A sum of squares for the transverse-field Ising model on a graph of six sites and seven bonds

Each site has a spin ½ with Pauli matrices X, Y, Z, and a string is a product of these. Enclose the lowest eigenvalue E₀ of
  (a) H = −Z₁Z₂ − Z₂Z₃ − Z₂Z₄ − 3Z₃Z₄ − Z₃Z₅ − Z₄Z₅ − Z₅Z₆ − 3X₁ − 5X₂ − 3X₃ − 3X₄ − 5X₅ − 3X₆
  (b) H = 4Z₁Z₂ + 4Z₂Z₃ + 4Z₂Z₄ + 2Z₃Z₄ + 4Z₃Z₅ + 4Z₄Z₅ + 4Z₅Z₆ − X₁ − 4X₂ − X₃ − X₄ − 4X₅ − X₆

Bounds are rounded outwards (lower ones down, upper ones up). Unless stated otherwise, percentages come from the rounded numbers as printed.

(a) Giving each term its own lowest eigenvalue, E₀ ≥ −31. The aim is to write the energy as a constant plus squares A†A, whose means cannot be negative. H is unchanged by the site permutations (3 4) and (1 6)(2 5). Average the ground state over the group that these generate, and write ≃ between operators that then have equal means. Then H ≃ −2Z₁Z₂ − 4Z₂Z₃ − 3Z₃Z₄ − 6X₁ − 10X₂ − 6X₃. In A†A, two strings with real coefficients leave a cross term only if they commute, and a relative factor i reverses that. Take
  A₁ = 6 − Z₁Z₂ − Z₂Z₃ − Z₂Z₄ − 5X₂
    A₁² = 64 − 12Z₁Z₂ − 12Z₂Z₃ − 12Z₂Z₄ − 60X₂ + 2Z₁Z₃ + 2Z₁Z₄ + 2Z₃Z₄ ≃ 64 − 12Z₁Z₂ − 24Z₂Z₃ − 60X₂ + 4Z₁Z₃ + 2Z₃Z₄
  A₂ = 10 − 5Z₃Z₄ − 9X₄
    A₂² = 206 − 100Z₃Z₄ − 180X₄ ≃ 206 − 100Z₃Z₄ − 180X₃
  A₃ = 10 − 9X₆ − Z₃Z₆
    A₃² = 182 − 180X₆ − 20Z₃Z₆ ≃ 182 − 180X₁ − 20Z₁Z₃
Let W = 5A₁² + A₂² + A₃², and compare it with the energy term by term:
operator | coefficient in W | in 30H
Z₁Z₂ | 5·(−12) = −60 | −60
Z₂Z₃ | 5·(−24) = −120 | −120
Z₃Z₄ | 5·2 − 100 = −90 | −90
X₁ | −180 | −180
X₂ | 5·(−60) = −300 | −300
X₃ | −180 | −180
Z₁Z₃ | 5·4 − 20 = 0 | 0
1 | 5·64 + 206 + 182 = 708 | 0
So 30H ≃ W − 708. As ⟨W⟩ ≥ 0, E₀ ≥ −118/5 = −23.6.

For an upper bound, take these blocks side by side (unnormalized, with Z = 1 on ↑):
  |↑↑⟩ + |↑↓⟩ + |↓↑⟩ + |↓↓⟩ on sites 1 and 2, with ⟨X₁⟩ = ⟨X₂⟩ = 1, ⟨Z₂⟩ = ⟨Z₁Z₂⟩ = 0
  4|↑↑↑⟩ + 3|↑↑↓⟩ + 2|↑↓↑⟩ + 2|↑↓↓⟩ + 2|↓↑↑⟩ + 2|↓↑↓⟩ + 3|↓↓↑⟩ + 4|↓↓↓⟩ on sites 3, 4 and 5, with ⟨X₃⟩ = ⟨X₄⟩ = 28/33, ⟨Z₃⟩ = ⟨Z₄⟩ = ⟨Z₅⟩ = 0, ⟨X₅⟩ = 32/33, ⟨Z₃Z₄⟩ = 17/33, ⟨Z₃Z₅⟩ = ⟨Z₄Z₅⟩ = 7/33
  |↑⟩ + |↓⟩ on site 6, with ⟨X₆⟩ = 1, ⟨Z₆⟩ = 0
A term's mean is the product of its parts' means in the blocks. This gives ⟨H⟩ = −3·(17/33) − 7/33 − 7/33 − 3 − 5 − 3·(28/33) − 3·(28/33) − 5·(32/33) − 3 = −252/11 ≤ −22.9090.

Hence −23.6 ≤ E₀ ≤ −22.9090, a gap of 3.0% of the trial energy's depth below the spectrum's mean (at 0). Numerically (uncertified) E₀ ≈ −23.2651, so the upper bound has 52% of the slack. Of the unrounded lower bound's slack in the ground state, in shares rounded to add up, the squares in turn hold 40%, 35%, 25%.

(b) Term by term, E₀ ≥ −38. Average as before. Then H ≃ 8Z₁Z₂ + 16Z₂Z₃ + 2Z₃Z₄ − 2X₁ − 8X₂ − 2X₃. Take
  A₁ = 3 − X₃ − iY₁Z₂ + iZ₁Y₂ − iY₂Z₄ − 2Z₁Z₃
    A₁†A₁ = 17 − 6X₃ − 12Z₁Z₃ − 2X₁X₂ + 4X₁Z₂Z₃ − 2Z₁Z₄ ≃ 17 − 6X₃ − 14Z₁Z₃ − 2X₁X₂ + 4X₁Z₂Z₃
  A₂ = 12 + 2Z₃Z₅ + 6Z₄Z₅ + 4Z₅Z₆ − 4X₅ − X₆
    A₂² = 217 + 48Z₃Z₅ + 144Z₄Z₅ + 96Z₅Z₆ − 96X₅ − 24X₆ + 24Z₃Z₄ + 16Z₃Z₆ − 4Z₃Z₅X₆ + 48Z₄Z₆ − 12Z₄Z₅X₆ + 8X₅X₆ ≃ 217 + 192Z₂Z₃ + 96Z₁Z₂ − 96X₂ − 24X₁ + 24Z₃Z₄ + 64Z₁Z₃ − 16X₁Z₂Z₃ + 8X₁X₂
Let W = 4A₁†A₁ + A₂²:
operator | in W | in 12H
Z₁Z₂ | 96 | 96
Z₂Z₃ | 192 | 192
Z₃Z₄ | 24 | 24
X₁ | −24 | −24
X₂ | −96 | −96
X₃ | 4·(−6) = −24 | −24
Z₁Z₃ | 4·(−14) + 64 = 8 | 0
X₁X₂ | 4·(−2) + 8 = 0 | 0
X₁Z₂Z₃ | 4·4 − 16 = 0 | 0
1 | 4·17 + 217 = 285 | 0
So 12H ≃ W − 285 − 8Z₁Z₃. As ⟨W⟩ ≥ 0 and no string's mean exceeds 1 in size, E₀ ≥ (−285 − 8)/12 = −293/12 ≥ −24.4167.

For an upper bound, take these blocks side by side:
  |↑↑↑⟩ + 7|↑↓↑⟩ + |↑↓↓⟩ + |↓↓↑⟩ on sites 1, 2 and 3, with ⟨X₁⟩ = ⟨X₂⟩ = ⟨X₃⟩ = 7/26, ⟨Z₂⟩ = −25/26, ⟨Z₃⟩ = 25/26, ⟨Z₁Z₂⟩ = ⟨Z₂Z₃⟩ = −12/13
  |↑↑↑⟩ + 7|↑↓↑⟩ + |↑↓↓⟩ + |↓↓↑⟩ on sites 4, 5 and 6, with ⟨X₄⟩ = ⟨X₅⟩ = ⟨X₆⟩ = 7/26, ⟨Z₄⟩ = 25/26, ⟨Z₅⟩ = −25/26, ⟨Z₄Z₅⟩ = ⟨Z₅Z₆⟩ = −12/13
This gives ⟨H⟩ = 4·(−12/13) + 4·(−12/13) + 4·(−25/26)·(25/26) + 2·(25/26)·(25/26) + 4·(25/26)·(−25/26) + 4·(−12/13) + 4·(−12/13) − 7/26 − 4·(7/26) − 7/26 − 7/26 − 4·(7/26) − 7/26 = −7959/338 ≤ −23.5473.

Hence −24.4167 ≤ E₀ ≤ −23.5473, a gap of 3.7% of the trial energy's depth below the spectrum's mean (at 0). Numerically E₀ ≈ −23.7678, so the lower bound has 75% of the slack. The squares hold 72%, 22%, and the leftover terms 6%.